Certifying the spin gap of a C₁₁H₁₁ anion with one heptagon in the Hubbard model

The neutral parent is C₁₁H₁₁, with the SMILES [CH2]C(=C)C=C1C=CC=CC=C1. Its 11 carbons, numbered in that order, have one π orbital each, and the 11 bonds are 1–2–3, 4–5–…–11, 2–4 and 5–11. The Hamiltonian is H = −t Σ hᵢⱼ + U Σ nᵢ↑nᵢ↓, where hᵢⱼ = Σσ (c†ᵢσ cⱼσ + h.c.) hops along a bond. Here t = 1 and U = 1, so energies are in units of t.

For 12 π electrons in this finite lattice model, E(S) is the lowest energy with total spin S. Which spin lies lowest, and by how much?

Bounds are rounded outwards (lower ones down, upper ones up). Gaps and percentages come from the rounded numbers.

The Hückel levels are −2.1649, −1.7617, −1.2996, −1.2470, −0.1737, 0, 0.4450, 0.6855, 1.6102, 1.8019 and 2.1042, so 12 free electrons close a shell below a gap of 0.4450. Atom by atom, the frontier orbitals are (0.71, 0, −0.71, 0, 0, 0, 0, 0, 0, 0, 0) at 0 and (0, 0, 0, 0, 0, 0.52, −0.23, −0.42, 0.42, 0.23, −0.52) at 0.4450. The table has the first four of the six possible spins.

S | multiplets | free electrons | E(S) ≤ (Lanczos vector)
0 | 60,984 | −13.29 | −10.073
1 | 98,010 | −12.85 | −9.919
2 | 45,375 | −11.99 | −9.294
3 | 8,470 | −9.13 | −6.830

The trial states suggest Δ = E(1) − E(0) ≈ 0.154, but a positive lower bound on Δ needs a lower bound on E(1) above −10.073. We minimize ⟨H⟩ over moments for which ⟨A†B⟩ is a positive semidefinite matrix, and verify the dual solution in interval arithmetic. The sector enters as ⟨A†Z⟩ = 0 for Z = Σnᵢ − 12 and the total Sᶻ − S and S⁺, which annihilate a multiplet's top state. Moments are averaged over the four permutations of the atoms that preserve H. Rung 0 draws A and B from 1, cᵢσ, nᵢ, nᵢ↑nᵢ↓, cᵢ↑cᵢ↓ and the spins Sᵢ, and each later rung adds a family, all together with adjoints, spin-rotated images and i ↔ j.

rung | added | moments | seconds | E(0) ≥ | E(1) ≥ | Δ ≥ | Δ ≤
0 | – | 206 and 373 | 0.3 | −12.188 | −11.848 | −1.775 | 2.269
1 | nᵢ↓cᵢ↑ on the 11 atoms | 286 and 533 | 0.4 | −10.387 | −10.162 | −0.089 | 0.468
2 | Sᶻᵢcⱼ↑ + S⁻ᵢcⱼ↓ on the 11 bonds | 558 and 1097 | 2.3 | −10.195 | −10.043 | 0.030 | 0.276
3 | Sᶻᵢcₖ↑ + S⁻ᵢcₖ↓ on the 13 pairs i, k two bonds apart | 1060 and 2209 | 11 | −10.130 | −9.991 | 0.082 | 0.211
4 | c†ᵢσ cⱼσ′ and cᵢσ cⱼσ′ on the 11 bonds | 1330 and 2912 | 19 | −10.129 | −9.988 | 0.085 | 0.210
5 | nᵢcⱼ↑ on the 11 bonds | 1879 and 4039 | 50 | −10.123 | −9.977 | 0.096 | 0.204

Rung 2 is the first to prove Δ > 0, and the last bracket is 70% as wide as the expected gap. For the other spins, rung 1 without the condition on S⁺ gives E(S) ≥ −9.398 for all S ≥ 2. So the ground state is a singlet, and these bounds put every other spin at least 0.096 higher. The differences of each rung's two lower bounds, 0.225, 0.152, 0.139, 0.141 and 0.146 from rung 1 on, are only estimates. At rung 2, a rotation-invariant mixture with only ⟨S²⟩ ≥ 2 has 558 moments and gives E(1) ≥ −10.195, a loss of 0.152. Keeping Sᶻ = 1 but dropping the condition on S⁺ gives −10.044, a loss of 0.001.

Some uncertified moments at rung 5, beside the symmetry-averaged trial states', are:

moment | S = 0, optimum | S = 0, trial | S = 1, optimum | S = 1, trial
⟨Sᶻ₁⟩ | 0.000 | 0.000 | 0.267 | 0.271
⟨Sᶻ₂⟩ | 0.000 | 0.000 | −0.026 | −0.030
⟨Sᶻ₄⟩ | 0.000 | 0.000 | 0.018 | 0.003
⟨Sᶻ₅⟩ | 0.000 | 0.000 | −0.005 | −0.015
⟨Sᶻ₆⟩ | 0.000 | 0.000 | 0.141 | 0.156
⟨Sᶻ₇⟩ | 0.000 | 0.000 | 0.017 | 0.007
⟨Sᶻ₈⟩ | 0.000 | 0.000 | 0.082 | 0.088
⟨h₁₂⟩ | 1.246 | 1.257 | 1.211 | 1.226
⟨h₂₄⟩ | 0.857 | 0.836 | 0.922 | 0.897
⟨h₄₅⟩ | 1.378 | 1.407 | 1.300 | 1.338
⟨h₅₆⟩ | 0.901 | 0.885 | 0.944 | 0.932
⟨h₆₇⟩ | 1.452 | 1.520 | 1.241 | 1.240
⟨h₇₈⟩ | 1.069 | 1.014 | 1.242 | 1.271
⟨h₈₉⟩ | 1.391 | 1.481 | 1.118 | 1.089
electrons per orbital at −0.1737 | 1.909 | 1.942 | 1.908 | 1.966
electrons per orbital at 0.0000 | 1.786 | 1.980 | 1.027 | 1.000
electrons per orbital at 0.4450 | 0.231 | 0.031 | 0.947 | 1.002
electrons per orbital at 0.6855 | 0.079 | 0.054 | 0.119 | 0.037

For other values of U the first rungs give these lower bounds on Δ.

U | E(0) ≤ | E(1) ≤ | difference | rung 1 | rung 2 | rung 3
2 | −7.367 | −7.355 | 0.012 | −0.633 | −0.307 | −0.206
4 | −3.180 | −3.162 | 0.018 | −1.264 | −0.641 | −0.482
8 | 2.939 | 2.959 | 0.020 | −1.749 | −0.898 | −0.697
16 | 12.329 | 12.345 | 0.016 | −1.881 | −0.927 | −0.705